Choosing moments to bound the energy of 1,8-naphthyridine in the Hubbard model

The molecule is C₈H₆N₂, with the SMILES c1cnc2ncccc2c1. Its 10 heavy atoms, numbered in that order, have one π orbital each, and the 11 bonds are 1–2–…–10, 1–10 and 4–9. The Hamiltonian is H = −t Σ hᵢⱼ + Σ εᵢnᵢ + U Σ nᵢ↑nᵢ↓, where hᵢⱼ = Σσ (c†ᵢσ cⱼσ + h.c.) hops along a bond. Here t = 1 and U = 2, so energies are in units of t. The site energy εᵢ is −0.5 on nitrogens 3 and 5, and 0 elsewhere.

E₀ is the lowest energy of this finite lattice model with 10 π electrons. Which of 10 families of constraints raise a lower bound on it most cheaply?

Bounds are rounded outwards (lower ones down, upper ones up), and in the table of candidates, shares between 1.5% and 2% are rounded down. Unless stated otherwise, gaps and percentages come from the printed numbers.

The Hückel levels are −2.416, −1.712, −1.459, −1, −0.812, 0.460, 1, 1.145, 1.565 and 2.230, so 10 free electrons close a shell below a gap of 1.272, at a total of −14.80. With the interaction, the best determinant found gives E₀ ≤ −9.753, and a Lanczos vector of spin 0 over 63,504 determinants gives E₀ ≤ −10.404. Their difference, 0.651, serves as the correlation energy.

A ground state makes the matrix ⟨A†B⟩ positive semidefinite for A, B in any list of operators, and has ⟨A†(Σnᵢ − 10)⟩ = 0, so the least ⟨H⟩ under these conditions is a lower bound. The first list has 1, cᵢσ, nᵢ, nᵢ↑nᵢ↓, cᵢ↑cᵢ↓, the spins Sᵢ and their adjoints. Averaging over spin rotations and the symmetry (1↔7, 2↔6, 3↔5, 8↔10) leaves 183 unknown moments, and the bound is −14.684. No state has the optimal moments found. They make atom 1 empty, single and double with probabilities p₀ = 0.000, p₁ = 1.000 and p₂ = 0.000, for which Cauchy–Schwarz limits √(⟨h₁₂⟩² + ⟨h₁,₁₀⟩²) to √(8p₁)(√p₀ + √p₂) = 0.00, yet they have √(1.206² + 1.449²) = 1.89.

At atom 4 the equations of motion are
  [c₄↑, H] = −c₃↑ − c₅↑ − c₉↑ + 2n₄↓c₄↑,
  [n₄↓c₄↑, H] = 2n₄↓c₄↑ − (n₄↓c₃↑ − S⁻₄c₃↓ + c†₃↓c₄↑c₄↓) − (n₄↓c₅↑ − S⁻₄c₅↓ + c†₅↓c₄↑c₄↓) − (n₄↓c₉↑ − S⁻₄c₉↓ + c†₉↓c₄↑c₄↓).
They suggest some of these 10 candidates, each taken together with adjoints, spin-rotated images and i ↔ j:
- Hubbard operators: nᵢ↓cᵢ↑ on the 10 atoms
- hops: Σσ c†ᵢσ cⱼσ on the 11 bonds
- spin-flip hops: c†ᵢ↑cⱼ↓ on the 11 bonds
- spin-dressed electrons: Sᶻᵢcⱼ↑ + S⁻ᵢcⱼ↓ on the 11 bonds
- charge-dressed electrons: nᵢcⱼ↑ on the 11 bonds
- assisted hops: Σσ (nᵢ,−σ − ½)c†ᵢσ cⱼσ on the 11 bonds
- distant spin dressings: Sᶻᵢcₖ↑ + S⁻ᵢcₖ↓ on the 14 pairs i, k two bonds apart
- distant pair dressings: c†ₖ↓cᵢ↑cᵢ↓ on the 14 pairs i, k two bonds apart
- three-site density matrices: ρ ⪰ 0 on the 14 connected triples
- stationarity conditions: ⟨[H, A†B]⟩ = 0, true of any eigenstate, for A and B of the form cᵢ↑ or nᵢ↓cᵢ↑

Each round tries every candidate left. The table gives the share of the remaining gap that it closes, and in brackets the moments that it adds. Of those that close at least 2% and a third of the round's largest share, the best per added moment is kept. A row ends when its family is kept. We stop after six rounds. Figures for sets whose bounds aren't printed use unrounded values.

candidate | round 1 | round 2 | round 3 | round 4 | round 5 | round 6
Hubbard operators | 92% (71)
hops | 39% (160) | 0% (148) | <0.1% (148) | 0.3% (134) | 0.2% (112) | <0.1% (104)
spin-flip hops | 0.1% (116) | 0% (104) | 1% (90) | 1% (72) | 1% (64) | 1.8% (56)
spin-dressed electrons | 0% (215) | 54% (285)
charge-dressed electrons | 55% (215) | 23% (285) | 5% (455) | 10% (649)
assisted hops | 38% (446) | 0% (420) | <0.1% (420) | 0% (420) | <0.1% (370) | 0% (290)
distant spin dressings | 0% (310) | 22% (382) | 33% (616)
distant pair dressings | 0% (290) | 4% (388) | 9% (608) | 4% (828) | 18% (1026) | 22% (976)
three-site density matrices | 68% (532) | 14% (492) | 7% (412) | 5% (384) | 15% (312)
stationarity conditions | 0% (88) | <0.1% (63) | 0.4% (63) | 0.1% (63) | 0.1% (63) | 1% (49)

round | added | moments | largest block | seconds for the kept set | E₀ ≥ | gap/correlation energy
1 | Hubbard operators | 254 | 12 | 0.1 | −10.767 | 56%
2 | spin-dressed electrons | 539 | 24 | 0.4 | −10.570 | 25%
3 | distant spin dressings | 1155 | 38 | 2.3 | −10.516 | 17%
4 | charge-dressed electrons | 1804 | 50 | 8.5 | −10.505 | 16%
5 | three-site density matrices | 2116 | 50 | 12 | −10.490 | 13%
6 | distant pair dressings | 3092 | 64 | 26 | −10.471 | 10%

The spin-dressed electrons work together with the Hubbard operators: they raise the bound by under 0.001 in round 1, but by 0.197 in round 2. Once the Hubbard operators are in, the gain from three-site density matrices falls from 2.930 to 0.050. Leaving one family out of the final set multiplies its gap by 4.1 (Hubbard operators), 2.0 (spin-dressed electrons), 1.38 (distant spin dressings), 1.45 (charge-dressed electrons), 1.24 (three-site density matrices) and 1.28 (distant pair dressings).

Here are some uncertified moments of the optima found, beside the symmetry-averaged trial state's. Spin correlations are left out where the energy needn't fix them yet.

moment | round 1 | round 2 | round 6 | trial state
⟨n₁⟩ | 0.991 | 0.989 | 0.991 | 0.990
⟨n₂⟩ | 0.955 | 0.954 | 0.951 | 0.949
⟨n₃⟩ | 1.100 | 1.109 | 1.111 | 1.115
⟨n₄⟩ | 0.954 | 0.960 | 0.959 | 0.959
⟨n₈⟩ | 0.981 | 0.974 | 0.974 | 0.972
⟨n₁↑n₁↓⟩ | 0.149 | 0.163 | 0.170 | 0.176
⟨n₂↑n₂↓⟩ | 0.134 | 0.147 | 0.152 | 0.157
⟨n₃↑n₃↓⟩ | 0.202 | 0.225 | 0.233 | 0.242
⟨n₄↑n₄↓⟩ | 0.148 | 0.166 | 0.171 | 0.178
⟨n₈↑n₈↓⟩ | 0.136 | 0.151 | 0.159 | 0.165
⟨h₁₂⟩ | 1.167 | 1.156 | 1.144 | 1.141
⟨h₁,₁₀⟩ | 1.306 | 1.338 | 1.353 | 1.373
⟨h₂₃⟩ | 1.305 | 1.333 | 1.347 | 1.367
⟨h₃₄⟩ | 1.060 | 1.059 | 1.056 | 1.048
⟨h₄₉⟩ | 0.978 | 0.999 | 1.010 | 1.032
⟨S₁·S₂⟩ | – | −0.229 | −0.203 | −0.193
⟨S₁·S₁₀⟩ | – | −0.303 | −0.287 | −0.286
⟨S₂·S₃⟩ | – | −0.297 | −0.281 | −0.280
⟨S₃·S₄⟩ | – | −0.189 | −0.167 | −0.156

The mean occupations per one-electron orbital, each rounded on its own, are:

level | round 1 | round 2 | round 6 | trial state
−2.416 | 1.976 | 1.972 | 1.963 | 1.967
−1.712 | 1.952 | 1.952 | 1.950 | 1.950
−1.459 | 1.935 | 1.943 | 1.945 | 1.945
−1.000 | 1.882 | 1.914 | 1.931 | 1.944
−0.812 | 1.788 | 1.847 | 1.883 | 1.907
0.460 | 0.240 | 0.162 | 0.121 | 0.096
1.000 | 0.094 | 0.076 | 0.065 | 0.053
1.145 | 0.067 | 0.058 | 0.056 | 0.056
1.565 | 0.044 | 0.047 | 0.049 | 0.049
2.230 | 0.023 | 0.029 | 0.036 | 0.033

With the multipliers checked in interval arithmetic, the families kept give −10.471 ≤ E₀ ≤ −10.404. For other values of U, here is the bracket with the first list and Hubbard operators, and the share of it that one more family closes.

U | 1 | 4 | 8 | 16
E₀ ≤ | −12.430 | −7.405 | −4.580 | −2.853
E₀ ≥ | −12.535 | −8.309 | −5.683 | −3.617
hops | 0% | 0% | 0% | 0%
spin-flip hops | 0% | 0% | 0% | 0%
spin-dressed electrons | 52% | 51% | 51% | 54%
charge-dressed electrons | 26% | 21% | 19% | 16%
assisted hops | 0% | 0% | 0% | 0%
distant spin dressings | 23% | 20% | 16% | 10%
distant pair dressings | 7% | 2% | 0.4% | 0.1%
three-site density matrices | 11% | 18% | 31% | 45%
stationarity conditions | 0.1% | <0.1% | 0% | 0%